Error bounds on the double occupancy of H in germylene

Germylene, GeH₂, lies in the yz plane, with z pointing from Ge along the bisector of its two equal bonds. It has Ge–H = 1.60 Å and ∠HGeH = 91°. Ĥ is the Coulomb Hamiltonian of 6 electrons (28 more are frozen) in 6 orbitals: 8a₁² 4b₂² 9a₁² of Hartree–Fock (RHF) in cc-pVDZ, and the 3 virtual combinations closest to the STO-3G space. Its rounded integrals define a finite-basis problem, not the continuum one. Energies are in mEh, with totals counted from E(RHF) = −2076.444 Eh. The Fock levels are 8a₁ −673 (67% on Ge), 4b₂ −435 (62% on H), 9a₁ −337 (79% on Ge), 4b₁ 94 (100% on Ge), 5b₂ 347 (62% on Ge) and 10a₁ 446 (54% on Ge). Percentages are uncertified weights of orbitals on sets of like atoms and, below, of vectors in excitations i → a of the RHF determinant (only the largest are listed).

ψ is the lowest of 56 ¹A₁ states (in C₂v), and A is the double occupancy of H, n↑n↓ in its atomic 1s orbital, averaged over the 2 such atoms. Operators are projected on these states. Atomic orbitals are the valence STO-3G functions, projected on the active orbitals and Löwdin-orthogonalized. Enclose ⟨A⟩ in ψ from the means E, a and standard deviations σ, Δ of Ĥ, A in trial states φ: configuration interaction truncated by excitation rank. A sharp floor under the second level may be used. Bounds are rounded outwards. Widths are taken from the printed bounds; other table entries, intermediate steps and diagnostics use unrounded values.

As an exception, ratios quoted in the text come from the printed numbers. Bounds on sin θ and the margin after ± are rounded up, and the worst-case cos θ down.

On the ¹A₁ states, verified factorizations give A₋ = 0 ≤ A ≤ A₊ = 1. The determinant's Δ² = 0.333² is 36% 4b₂ → 5b₂, 23% 8a₁ → 10a₁ and 15% 9a₁ → 10a₁, and its σ² = 201² is 16% 4b₂ 9a₁ → 5b₂ 10a₁, 13% 4b₂² → 5b₂² and 12% 8a₁ 4b₂ → 5b₂ 10a₁. The second ¹A₁ level (90% 9a₁² → 4b₁²), rounded down, is β = 296. A verified Cholesky factorization of Ĥ − β plus a rank-one term proves that only ψ lies below it (this step needs the whole matrix, and is not timed below).

Write ψ = φ cos θ + χ sin θ, with χ ⊥ φ. Any admixture of levels above β adds to the spread of φ's energy, so (Temple, Eckart) tan θ ≤ σ/(β − E), which for CISD is 46.12/(296 + 39.3): at worst, sin θ = 0.1363 and cos θ = 0.9906. If B ⪰ 0 has mean b in φ, Cauchy–Schwarz gives ⟨B⟩ ≥ ⟨ψ|B|φ⟩²/b ≥ (b cos θ − Δ sin θ)²/b for a positive bracket (Weinhold). Here a = 0.283 and Δ = 0.3148. For B = A the bracket is 0.283×0.9906 − 0.3148×0.1363 = 0.237, so ⟨A⟩ ≥ 0.237²/0.283 ≈ 0.19. For B = 1 − A the bracket is 0.717×0.9906 − 0.3148×0.1363 = 0.667, so ⟨A⟩ ≤ 1 − 0.667²/0.717 ≈ 0.38. Without Δ, the bound a ± (A₊ − A₋) sin θ = 0.283 ± 0.137 is 1.4 times as wide.

The same steps for each trial state, with the milliseconds taken to find it, give:
φ | dimension | ms | E | σ | a | Δ | sin θ ≤ | lower | upper
RHF | 1 | <0.1 | 0.0 | 201 | 0.336 | 0.333 | 0.563 | 0.02 | 0.81
CISD | 20 | 0.3 | −39.3 | 46.1 | 0.283 | 0.315 | 0.137 | 0.19 | 0.38
CISDT | 36 | 0.3 | −39.4 | 44.4 | 0.283 | 0.314 | 0.132 | 0.20 | 0.38
CISDTQ | 52 | 0.5 | −40.5 | 4.88 | 0.280 | 0.314 | 0.0146 | 0.270 | 0.289
CISDTQ5 | 55 | 1 | −40.5 | 4.65 | 0.280 | 0.314 | 0.0139 | 0.270 | 0.289

The RHF value, 0.3364, is first excluded by CISDTQ, and that proves that correlation in this space lowers ⟨A⟩ by 0.047 to 0.067. The width at CISDTQ5 is 33% of 0.0568, the distance from RHF's 0.3364 to the uncertified true 0.2796.

Diagonalization (uncertified) gives E₀ = −40.51 and ⟨A⟩ = 0.2796, and locates the slack. For some of the trial states, the table compares the bound on sin θ that an exact E₀ would allow with the true value, and then shows what the error χ is made of and how much it changes ⟨A⟩:
φ | E − E₀ | Eckart's √((E − E₀)/(β − E₀)) | true sin θ | χ | unsigned cosine of χ and (A − a)φ | linear term, sin 2θ ⟨χ, Aφ⟩ | ⟨A⟩ − a
CISD | 1.2 | 0.060 | 0.027 | 81% quadruples | 0.17 | −0.0030 | −0.0031
CISDT | 1.1 | 0.057 | 0.026 | 91% quadruples | 0.17 | −0.0028 | −0.0029
CISDTQ | 0.0086 | 0.0051 | 0.0018 | 90% 6-fold excitations | 0.034 | −3.8×10⁻⁵ | −3.8×10⁻⁵
CISDTQ5 | 0.0078 | 0.0049 | 0.0017 | 98% 6-fold excitations | 0.032 | −3.4×10⁻⁵ | −3.5×10⁻⁵

At CISDT, the bound on sin θ is 5.1 times the truth: it allows for an error only 337 above E₀, while the root-mean-square excitation is 1710. For CISDT, (A − a)φ is 66% singles and χ mainly quadruples, and taking the two as parallel overstates the linear term 5.9-fold.

With CISDTQ5's sin θ ≤ 0.0139, other observables are bounded too:
observable | range | RHF | a | Δ | lower | upper
valence population of H, the number of electrons in its atomic orbital, averaged over the 2 such atoms | [0, 2] | 1.16 | 1.150 | 0.434 | 1.138 | 1.163
quadrupole moment Θ_xx, ½Σq(3x² − r²) over all charges q, about the centre of nuclear charge (in ea₀²) | [−12, 13.2] | 4.38 | 4.18 | 3.77 | 4.06 | 4.29

Varying Ge–H, with new orbitals, CISDTQ5 gives:
Ge–H | β − E | σ | sin θ ≤ | range | a | Δ | lower | upper
1.40 Å | 327 | 3.56 | 0.0109 | [0, 1] | 0.277 | 0.315 | 0.270 | 0.285
1.60 Å | 337 | 4.65 | 0.0139 | [0, 1] | 0.280 | 0.314 | 0.270 | 0.289
1.90 Å | 328 | 6.82 | 0.0209 | [0, 1] | 0.282 | 0.313 | 0.268 | 0.296
2.20 Å | 262 | 9.57 | 0.0366 | [0, 1] | 0.274 | 0.307 | 0.252 | 0.298
2.60 Å | 180 | 14.1 | 0.0780 | [0, 1] | 0.245 | 0.293 | 0.200 | 0.295